Weighted clusters for a Kitaev–Heisenberg–Γ-type model on the hyperoctagon lattice, K = (−1, −1), J = 0.3, Γ = 0.2

Spins 1/2 with Pauli matrices σ = (X, Y, Z) sit on the infinite hyperoctagon lattice (the cubic three-coordinated net (10,3)-a). Its 3D cell has twelve sites (A1 to A3, B1 to B9), and B6(0,0,−1) is B6 shifted by (0,0,−1) cells. Each cell's 18 bonds form two symmetry classes:
class 1, K₁ = −1: x-bonds A1–B2, A2–B6(0,0,−1), A3–B4(0,1,1); y-bonds A1–B1, A2–B7, A3–B8; z-bonds A1–B5, A2–B3, A3–B9 (making three-arm stars)
class 2, K₂ = −1: x-bonds B1–B3, B5–B8(−1,0,0), B7–B9; y-bonds B2–B9(−1,−1,0), B3–B4, B5–B6; z-bonds B1–B4(−1,0,0), B2–B7(0,−1,0), B6–B8 (making chains)
H = Σ K σᵞᵢσᵞⱼ + J Σ σᵢ·σⱼ + Γ Σ (σᵅᵢσᵝⱼ + σᵝᵢσᵅⱼ) counts each bond once, with J = 0.3 and Γ = 0.2. Here γ is the bond's own axis, and α and β are the other two. Bound the ground-state energy per site, e.

Bounds are rounded outwards (lower ones down, upper ones up). Gaps and percentages come from the printed numbers.

Let k₁, k₂ be the means of ⟨σᵞσᵞ⟩ over each class, c₁, c₂ those of ⟨σ·σ⟩ over each class and g₁, g₂ those of ⟨σᵅσᵝ + σᵝσᵅ⟩ over each class. Then e = −0.75 k₁ − 0.75 k₂ + 0.225 c₁ + 0.225 c₂ + 0.15 g₁ + 0.15 g₂. A symmetry that permutes the bonds' axes permutes X, Y and Z with them, by a rotation that includes time reversal if the permutation is odd. One bond is diagonal in Bell states, with levels 0.1, 1.3, −1.1, −0.3. Term by term, e ≥ −(3/2) × 1.1 = −1.6500.

Any state bounds e from above. These repeat a unit along the given cell vectors, perhaps with commuting or disjoint gates on top, so that interval arithmetic can evaluate them on the infinite lattice.
optimized unit | repeated by | e ≤
twelve unentangled spins | (1,0,0) (0,1,0) (0,0,1) | −0.6678
twelve spins with 18 commuting gates exp(−iθSᶻSᶻ), one a bond, in local axes | (1,0,0) (0,1,0) (0,0,1) | −0.7353
one 12-site cluster | (1,0,0) (0,1,0) (0,0,1) | −0.7355
one 12-site cluster joined by three 4-site gates | (1,0,0) (0,1,0) (0,0,1) | −0.7944

For Anderson's cluster bound, spread one cell's total couplings, −9 for k₁, −9 for k₂, 2.7 for c₁, 2.7 for c₂, 1.8 for g₁ and 1.8 for g₂, over the matching terms in a cluster, to make an operator W. Averaged over its symmetry copies, ⟨W⟩ = 12e in the ground state, so e ≥ λ/12 for its lowest eigenvalue λ. The weights can be tuned, and other terms added with weights that cancel over equivalent places, since neither changes that average. These are four of 28 clusters tried with tuned weights, each the best trade-off of bound and simplicity in its size range, except III, picked as a weaker contrast:
I, B1 with its three neighbours and two further sites: B1, A1, B3, B4(−1,0,0), B2, B5
II, A1 with its three neighbours and four further sites: A1, B2, B1, B5, B3, B8(−1,0,0), B6, B4(−1,0,0)
III, a class-2 bond with its four neighbours and two further sites: B1, B3, A1, A2, B4, B4(−1,0,0), B2, B6(0,0,−1)
IV, B1 with its three neighbours and six further sites: B1, A1, B3, B4(−1,0,0), A2, A3(−1,−1,−1), B2, B5, B4, B3(−1,0,0)

The table has certified lower bounds on e, with the number of free weights in brackets. The gap is from a row's best bound to the best trial state's energy, relative to that energy's magnitude, 0.7944.
cluster | sites | bonds by class | equal weights | tuned weights | added pair terms | gap | seconds
I | 6 | 3+2 | −1.0151 | −0.9562 (3) | −0.9323 (23) | 17% | 0.3
II | 8 | 3+4 | −0.9677 | −0.9286 (6) | −0.9000 (64) | 13% | 3
III | 8 | 4+3 | −1.0882 | −0.9535 (6) | −0.9211 (41) | 16% | 2
IV | 10 | 5+4 | −0.9536 | −0.9063 (9) | not run | 14% | 4
On II, tuned weights close 23% of the gap from −0.9677 and added pair terms 17%.

Number the sites of IV from 1 to 10. Each row's terms share its weight evenly.
for | terms | equal weight | mean in a ground state of that W | tuned weight
k₁ | 1–2 | −1.8 | 0.381 | −4.05
k₁ | 2–7, 2–8 | −3.6 | 0.608 | −2.76
k₁ | 3–5, 4–6 | −3.6 | 0.497 | −2.19
k₂ | 1–3, 1–4 | −4.5 | 0.474 | −6.99
k₂ | 3–9, 4–10 | −4.5 | 0.641 | −2.01
c₁ | 1–2 | 0.54 | 0.363 | 1.3
c₁ | 2–7, 2–8 | 1.08 | 0.370 | 0.78
c₁ | 3–5, 4–6 | 1.08 | 0.156 | 0.62
c₂ | 1–3, 1–4 | 1.35 | 0.345 | 2.19
c₂ | 3–9, 4–10 | 1.35 | 0.416 | 0.51
g₁ | 1–2 | 0.36 | −0.784 | 0.75
g₁ | 2–7, 2–8 | 0.72 | −1.102 | 0.57
g₁ | 3–5, 4–6 | 0.72 | −0.920 | 0.48
g₂ | 1–3, 1–4 | 0.9 | −0.776 | 1.36
g₂ | 3–9, 4–10 | 0.9 | −1.240 | 0.44
Equal weights let k₁ be 0.381 on 1–2 but 0.608 on the equivalent 2–7. Tuning gives these two terms the weights −4.1 and −1.4, and both means become 0.523 in a mixture of the tuned W's lowest states. With these rounded weights, interval Cholesky factorization proves W ≥ −10.8762, so e ≥ −0.9064. The table's −0.9063 comes from a separate certificate, with the weights tuned to seven decimals.

The best lower bound is the table's entry for II with added pair terms, whose certificate isn't printed. So −0.9000 ≤ e ≤ −0.7944, which is 0.1266 to 0.2322 below the unentangled state's −0.6678. Diagonalizing 12 sites with periods (1,0,0) (0,1,0) (0,0,1) gives an uncertified −0.8110.
uncertified mean | optimum of cluster II | best trial state | difference × coefficient in e
k₁ | 0.5136 | 0.5047 | 0.0067
k₂ | 0.5520 | 0.4109 | 0.1058
c₁ | 0.3967 | 0.5218 | 0.0281
c₂ | 0.4041 | 0.0594 | −0.0776
g₁ | −0.9357 | −0.9719 | −0.0054
g₂ | −0.9372 | −0.6175 | 0.0480
The last column adds up to 0.1056, which is cluster II's gap.

Retuning cluster II, without added terms, at other values of Γ gives these bounds, beside some of its uncertified means:
Γ | e ≥ | g₁ | g₂
−0.4 | −1.2661 | 0.99 | 1.06
−0.2 | −0.9644 | 0.96 | 1.00
0 | −0.7203 | −0.02 | 0.02
0.4 | −1.2316 | −1.01 | −1.05
0.6 | −1.5439 | −1.03 | −1.07
1 | −2.1791 | −1.04 | −1.09
Used as a trial state at another Γ, the original ground state has energy e + (0.75 g₁ + 0.75 g₂)(Γ − 0.2), which can't be below that row's bound. Since e ≤ −0.7944, Γ = 1 gives 0.75 g₁ + 0.75 g₂ ≥ (−2.1791 + 0.7944)/0.8 ≥ −1.731 and Γ = 0 gives 0.75 g₁ + 0.75 g₂ ≤ (−0.7203 + 0.7944)/(−0.2) ≤ −0.370.